Ground-state bootstrap of a double well coupled to a harmonic mode

On the whole of ℝ², with ħ = 1, H = ½(p_x² + p_y²) + V and
  V = 0.5(x² − 1)² + (y − x)².
Bound the ground energy E₀ on both sides.

Bounds, including derived ones, are rounded outwards (lower ones down, upper ones up). Widths, growth factors and percentages come from the printed numbers, and keep two significant digits.

Expanded, V = 0.5x⁴ − 2xy + y² + 0.5. The ground state is invariant under (x, y) → (−x, −y). The partial derivatives of V are
  V_x = 2x³ − 2y
  V_y = −2x + 2y
Stationarity, ⟨[H, O]⟩ = 0, gives
  O = xp_x: ⟨p_x²⟩ = 2⟨x⁴⟩ − 2⟨xy⟩
  O = yp_y: ⟨p_y²⟩ = −2⟨xy⟩ + 2⟨y²⟩
  O = xp_y − yp_x: −2⟨x³y⟩ − 2⟨x²⟩ + 2⟨xy⟩ + 2⟨y²⟩ = 0
So E₀ = ⟨ε⟩, with ε = 1.5x⁴ − 4xy + 2y² + 0.5.

Every state has ⟨O†O⟩ ≥ 0, and the ground state also has ⟨O†[H, O]⟩ ≥ 0, as O cannot lower its energy. For O = ∂_x + W, with a polynomial W, these are ⟨P⟩ ≥ 0 and ⟨N⟩ ≥ 0, where
  P = xV_x + W² − W_x, N = ½V_xx − 2WV_x + 0.5|∇W|², and likewise in the other variables.

From below:
  O = ∂_x + 1.1x − 0.8y: P₁ = 2x⁴ + 1.21x² − 3.76xy + 0.64y² − 1.1
  O = ∂_y − 0.8x + 1.1y: P₂ = 0.64x² − 3.76xy + 3.21y² − 1.1
  ε − 0.5P₁ − 0.5P₂ = 0.5x⁴ − 0.925x² − 0.24xy + 0.075y² + 1.6
This equals 0.96 + Σ vᵀGv, where the positive pivots of G's Gaussian elimination show that it is a sum of squares:
  v = (x², 1), G = [0.5, −0.5625; −0.5625, 0.64], pivots ≈ 0.50, 0.0072
  v = (y, x), G = [0.075, −0.12; −0.12, 0.2], pivots ≈ 0.075, 0.0080
Hence E₀ ≥ 0.96.

Give weight 1 to x and weight 2 to y and each momentum. Both conditions, for all O up to a total weight, and stationarity, for products of two such O, form a semidefinite program in the moments. Its least and greatest ⟨H⟩ bound E₀, and its duals are checked exactly. The width between the bounds is relative to the zero-point energy, E₀ − min V ≈ 1.48.

constraints | free moments | lower | upper | width | seconds
⟨V⟩ with position moments only | 4 | 0 | none | — | 0.008
weight 2, without ⟨O†[H, O]⟩ ≥ 0 | 4 | 1.06 | none | — | 0.01
weight 2 (6 operators) | 4 | 1.06 | 1.62 | 0.38 | 0.02
weight 3 (10 operators) | 8 | 1.458 | 1.60 | 0.096 | 0.03
weight 4 (20 operators) | 13 | 1.47960 | 1.4823 | 0.0018 | 0.05
weight 5 (30 operators) | 22 | 1.4798765 | 1.479909 | 2.2×10⁻⁵ | 0.1
weight 6 (50 operators) | 29 | 1.47988431 | 1.47988434 | 2.0×10⁻⁸ | 0.5

Trial states give E₀ ≤ 1.74 (Hartree product) and E₀ ≤ 1.47988432 (44 oscillator states a variable). The bootstrap's upper bound passes the first at weight 2.

With constraints left out at weight 4, each bound's distance from the opposite end of the best interval, [1.47988431, 1.47988432], grows by the factor in brackets:

restriction | lower | upper
momenta appear in no product | 1.446 (×120) | 1.62 (×58)
no product of two momenta | 1.4778 (×7.3) | 1.507 (×11)
no O above weight 2 mixes variables | 1.4775 (×8.4) | 1.531 (×21)
⟨O†[H, O]⟩ ≥ 0 only to weight 3, stationarity kept | 1.458 (×77) | 1.60 (×50)
no O of weight 4 acts on x | 1.459 (×73) | 1.59 (×46)

The same constraints bound other means. The further columns are uncertified.

mean of | certified at weight 4 | a loose optimum at weight 2, without ⟨O†[H, O]⟩ ≥ 0 | Hartree product state
x² | [0.5637, 0.5698] | 1.067 | 0.45
y² | [0.6699, 0.6765] | 1.12 | 0.47
xy | [0.3732, 0.3797] | 0.85 | 0.11
x⁴ | [0.7557, 0.7646] | 1.139 | 0.50
p_x² | [0.7648, 0.7703] | 0.58 | 0.78

The loose optimum has ⟨x⁴⟩/⟨x²⟩² = 1.00, as if |x| took a single value, while the true ratio is in [2.327, 2.407]. O = x + 0.96y − 0.09x³ has zero mean, ⟨O[H, O]⟩ ≤ 0.8362 and ⟨O²⟩ ≥ 1.6907, so E₁ − E₀ ≤ 0.495 (diagonalization gives 0.482). A Gaussian with variances 0.35 and 0.35 gives E₀ ≤ 1.749, above the best upper bound by 18% of the zero-point energy.